Ground-state bootstrap of coupled anharmonic modes

On the whole of ℝ², with ħ = 1, H = ½(p_x² + p_y²) + V and
  V = −0.5x² + 0.1x⁴ + 0.25y⁴ + 0.5x²y² + 0.5xy.
Bound the ground energy E₀ on both sides.

Bounds, including derived ones, are rounded outwards (lower ones down, upper ones up). Widths and growth factors come from the printed numbers, and keep two significant digits.

The ground state is invariant under (x, y) → (−x, −y). The partial derivatives of V are
  V_x = 0.4x³ + xy² − x + 0.5y
  V_y = x²y + y³ + 0.5x
Stationarity, ⟨[H, O]⟩ = 0, gives
  O = xp_x: ⟨p_x²⟩ = 0.4⟨x⁴⟩ + ⟨x²y²⟩ − ⟨x²⟩ + 0.5⟨xy⟩
  O = yp_y: ⟨p_y²⟩ = ⟨x²y²⟩ + ⟨y⁴⟩ + 0.5⟨xy⟩
  O = xp_y − yp_x: 0.6⟨x³y⟩ + 0.5⟨x²⟩ + ⟨xy⟩ − 0.5⟨y²⟩ = 0
So E₀ = ⟨ε⟩, with ε = 0.3x⁴ + 1.5x²y² + 0.75y⁴ − x² + xy.

Every state has ⟨O†O⟩ ≥ 0, and the ground state also has ⟨O†[H, O]⟩ ≥ 0, as O cannot lower its energy. For O = ∂_x + W, with a polynomial W, these are ⟨P⟩ ≥ 0 and ⟨N⟩ ≥ 0, where
  P = xV_x + W² − W_x, N = ½V_xx − 2WV_x + 0.5|∇W|², and likewise in the other variables.

From below:
  O = ∂_x + 0.3x + 0.2y: P₁ = 0.4x⁴ + x²y² − 0.91x² + 0.62xy + 0.04y² − 0.3
  O = ∂_y + 0.2x + 1.3y: P₂ = x²y² + y⁴ + 0.04x² + 1.02xy + 1.69y² − 1.3
  ε − 0.5P₁ − 0.5P₂ = 0.1x⁴ + 0.5x²y² + 0.25y⁴ − 0.565x² + 0.18xy − 0.865y² + 0.8
This equals −0.06 + vᵀGv, where the positive pivots of G's Gaussian elimination show that it is a sum of squares:
  v = (y², xy, x², 1), G = [0.25, 0, 0.15, −0.4325; 0, 0.2, 0, 0.09; 0.15, 0, 0.1, −0.2825; −0.4325, 0.09, −0.2825, 0.86], pivots ≈ 0.25, 0.20, 0.010, 0.018
Hence E₀ ≥ −0.06.

From above:
  O = ∂_x + 1.04x + 0.223y: N₃ = −0.832x⁴ − 0.1784x³y − 2.08x²y² − 0.446xy³ + 2.68x² − 0.594xy + 0.277y² + 0.0656645
  O = ∂_y + 0.223x + 1.75y: N₄ = −0.446x³y − 3.5x²y² − 0.446xy³ − 3.5y⁴ + 0.277x² − 1.75xy + 1.5y² + 1.5561145
  −ε − 0.46N₃ − 0.29N₄ = 0.08272x⁴ + 0.211404x³y + 0.4718x²y² + 0.3345xy³ + 0.265y⁴ − 0.31313x² − 0.21926xy − 0.56242y² − 0.481478875
This equals −0.92 + vᵀGv:
  v = (y², xy, x², 1), G = [0.265, 0.16725, 0.13, −0.28121; 0.16725, 0.2118, 0.105702, −0.10963; 0.13, 0.105702, 0.08272, −0.156565; −0.28121, −0.10963, −0.156565, 0.438521125], pivots ≈ 0.27, 0.11, 0.014, 0.014
Hence E₀ ≤ 0.92.

Give weight 1 to x and y and weight 2 to each momentum. Both conditions, for all O up to a total weight, and stationarity, for products of two such O, form a semidefinite program in the moments. Its least and greatest ⟨H⟩ bound E₀, and its duals are checked exactly. The width between the bounds is relative to the zero-point energy, E₀ − min V ≈ 1.20.

constraints | free moments | lower | upper | width | seconds
⟨V⟩ with position moments only | 8 | −0.7477 | none | — | 0.01
weight 2, without ⟨O†[H, O]⟩ ≥ 0 | 7 | −0.026 | none | — | 0.01
weight 2 (8 operators) | 7 | −0.026 | 0.736 | 0.64 | 0.03
weight 3 (16 operators) | 15 | 0.435 | 0.573 | 0.12 | 0.04
weight 4 (30 operators) | 24 | 0.44997 | 0.467 | 0.014 | 0.1
weight 5 (50 operators) | 39 | 0.4501614 | 0.450200 | 3.2×10⁻⁵ | 0.4
weight 6 (80 operators) | 55 | 0.45016326 | 0.45016344 | 1.5×10⁻⁷ | 2

Trial states give E₀ ≤ 0.504 (Hartree product) and E₀ ≤ 0.45016331 (44 oscillator states a variable). The bootstrap's upper bound passes the first at weight 4.

With constraints left out at weight 5, each bound's distance from the opposite end of the best interval, [0.45016326, 0.45016331], grows by the factor in brackets:

restriction | lower | upper
momenta appear in no product | 0.429 (×11000) | 0.616 (×4500)
no product of two momenta | 0.44998 (×96) | 0.468 (×490)
⟨O†O⟩ only without momenta | 0.450072 (×48) | 0.4530 (×77)
⟨O†[H, O]⟩ ≥ 0 only to weight 4, stationarity kept | 0.44997 (×100) | 0.467 (×460)
no O of weight 5 acts on x | 0.44998 (×96) | 0.464 (×380)

The same constraints bound other means. The further columns are uncertified.

mean of | certified at weight 5 | a loose optimum at weight 2, without ⟨O†[H, O]⟩ ≥ 0 | Hartree product state
x² | [1.09871, 1.09885] | 2.12 | 0.99
y² | [0.38699, 0.38701] | 0.44 | 0.36
xy | [−0.15728, −0.15723] | −0.37 | 0 within 10⁻⁴
x⁴ | [2.76609, 2.76654] | 5.76 | 2.34
p_x² | [0.30386, 0.30394] | 0.14 | 0.29

The covariance of x and y is in [−0.15728, −0.15723], so they are anticorrelated. The variance of x is at least 1.098, so the dipole sum rule makes its polarizability at least 4 × 1.098² ≥ 4.822. The harmonic approximation min V + ½Σω, with min V ≈ −0.748 and ω ≈ 1.37, 1.74, gives 0.807, which is provably too high.